Grand potential of free fermions on a two-dimensional net with coordination 4 at T = 1/2

The infinite net has sites A to E in each cell (r₁,r₂). The bonds are A–B, A–B(1,0), A–C, A–E(0,−1), B–C, B–D, C–D, C–E, D–E, D–E(−1,0) and their translates, where a bare letter means cell 0. Spinless fermions hop with the one-particle matrix h, whose elements are −1 on every bond, at zero chemical potential. With Boltzmann's constant 1, bound W = −T ln 2 − Ω, where Ω is the grand potential per site.

Bounds are rounded outwards (lower ones down, upper ones up), and the gaps between them come from the printed numbers.

Over h's eigenvalues ε, Ω = ⟨ε⟩/2 − T⟨ln 2cosh(ε/2T)⟩. So W is the mean of g(x) = (1/2) ln cosh(√x) over the spectrum of x = h². As a sum of T ln(1 + x/ν²) over Matsubara frequencies ν, g has derivatives of alternating sign. The largest absolute row sum of h is 4, so x ≤ 16.

Summing the squares in a row of hᵏ gives the diagonal of h²ᵏ.
At A and E, h²: 4×1² = 4; h⁴: 4² + 2² + 10×1² = 30; h⁶: 2×8² + 2×7² + 4² + 3² + 8×2² + 11×1² = 294.
At B and D, h²: 4×1² = 4; h⁴: 4² + 2×2² + 8×1² = 32; h⁶: 9² + 2×8² + 7² + 4² + 3×3² + 4×2² + 11×1² = 328.
At C, h²: 4×1² = 4; h⁴: 4² + 2×2² + 8×1² = 32; h⁶: 4×8² + 6² + 6×2² + 14×1² = 330.

For k = 0, 1, …, the moments mₖ = ⟨xᵏ⟩ begin 1, 4, 156/5, 1574/5, 3628, 45238, 2965542/5, 8043438. The means of (16 − x)xᵏ begin 12, 164/5, 922/5, 7044/5, 12810, 653498/5.

A Gauss, Radau or Lobatto rule replaces the spectrum by a few weighted nodes with the same moments up to order K, fixing none, one or both ends of x's range as nodes. The others are the roots of a polynomial that is orthogonal under the weight which vanishes at those ends. The rule integrates a Hermite interpolant of g, whose remainder has one sign, so rules with a node at 0 give lower bounds and the others upper bounds.
K = 1: Lobatto gives (3/4) g(0) + (1/4) g(16), so W ≥ 0.413.
   Gauss gives g(4), so W ≤ 0.663.
K = 2: Radau gives (19/39) g(0) + (20/39) g(39/5), so W ≥ 0.539.
   Radau gives (180/199) g(41/15) + (19/199) g(16) ≈ 0.451 + 0.158, so W ≤ 0.609.
K = 3: Lobatto gives 0.38536 g(0) + 0.56217 g(461/82) + 0.052468 g(16) ≈ 0 + 0.4741 + 0.0868, so W ≥ 0.560.
   Gauss, from the roots of 10x² − 125x + 188, gives 0.7499 g(1.749) + 0.2501 g(10.75) ≈ 0.2617 + 0.3235, so W ≤ 0.586.
K = 4: Radau, from the roots of 1786x² − 29314x + 88091, gives 0.3015 g(0) + 0.55328 g(3.9610) + 0.14523 g(12.452) ≈ 0 + 0.3639 + 0.2060, so W ≥ 0.5699.
   Radau, from the roots of 7106x² − 67858x + 76283, gives 0.64813 g(1.3016) + 0.31906698 g(8.2478405) + 0.03280 g(16) ≈ 0.17660 + 0.34809 + 0.05424, so W ≤ 0.5790.
K = 5: Lobatto, from the roots of 76283x² − 1002408x + 2359041, gives 0.25159 g(0) + 0.524975 g(3.0711) + 0.200197 g(10.070) + 0.0232405 g(16) ≈ 0 + 0.2858 + 0.2484 + 0.0384, so W ≥ 0.5726.
   Gauss, from the roots of 132791x³ − 2757964x² + 13780121x − 10874614, gives 0.55142 g(0.96792) + 0.357387 g(6.238) + 0.0911964 g(13.563) ≈ 0.11622 + 0.32365 + 0.13635, so W ≤ 0.5763.

Gaps are relative to the last row's midpoint, W ≈ 0.575, and some odd K are skipped.
K | W ≥ | W ≤ | gap/W
6 | 0.5740 | 0.5754 | 0.24%
7 | 0.57443 | 0.57501 | 0.10%
8 | 0.57461 | 0.57485 | 0.042%
10 | 0.574704 | 0.574747 | 0.0075%
12 | 0.5747212 | 0.5747289 | 0.0013%
14 | 0.5747242 | 0.5747258 | 0.00028%
16 | 0.57472480 | 0.57472508 | 4.9×10⁻⁵%
These rules and 20 exact moments took 0.2 s. The high-temperature series begins 1 − 13/10 + 787/225 − 15419/1260 ≈ −9.040, with growing terms. At K = 8, knowing only x ≤ 32 gives W ≤ 0.57494, and having no ceiling W ≤ 0.57501, which multiply the gap by 1.4 and 1.7.

The derivatives of ½√x tanh(√x/2T) and of √x alternate too. At K = 16, the first gives the energy −0.8057499 ≤ ⟨H − μN⟩ ≤ −0.8057463 per site, hence for the entropy s = (⟨H − μN⟩ − Ω)/T, 0.2310969 ≤ s ≤ 0.2311048. The second gives −0.8709 ≤ Ω ≤ −0.8635 at T = 0.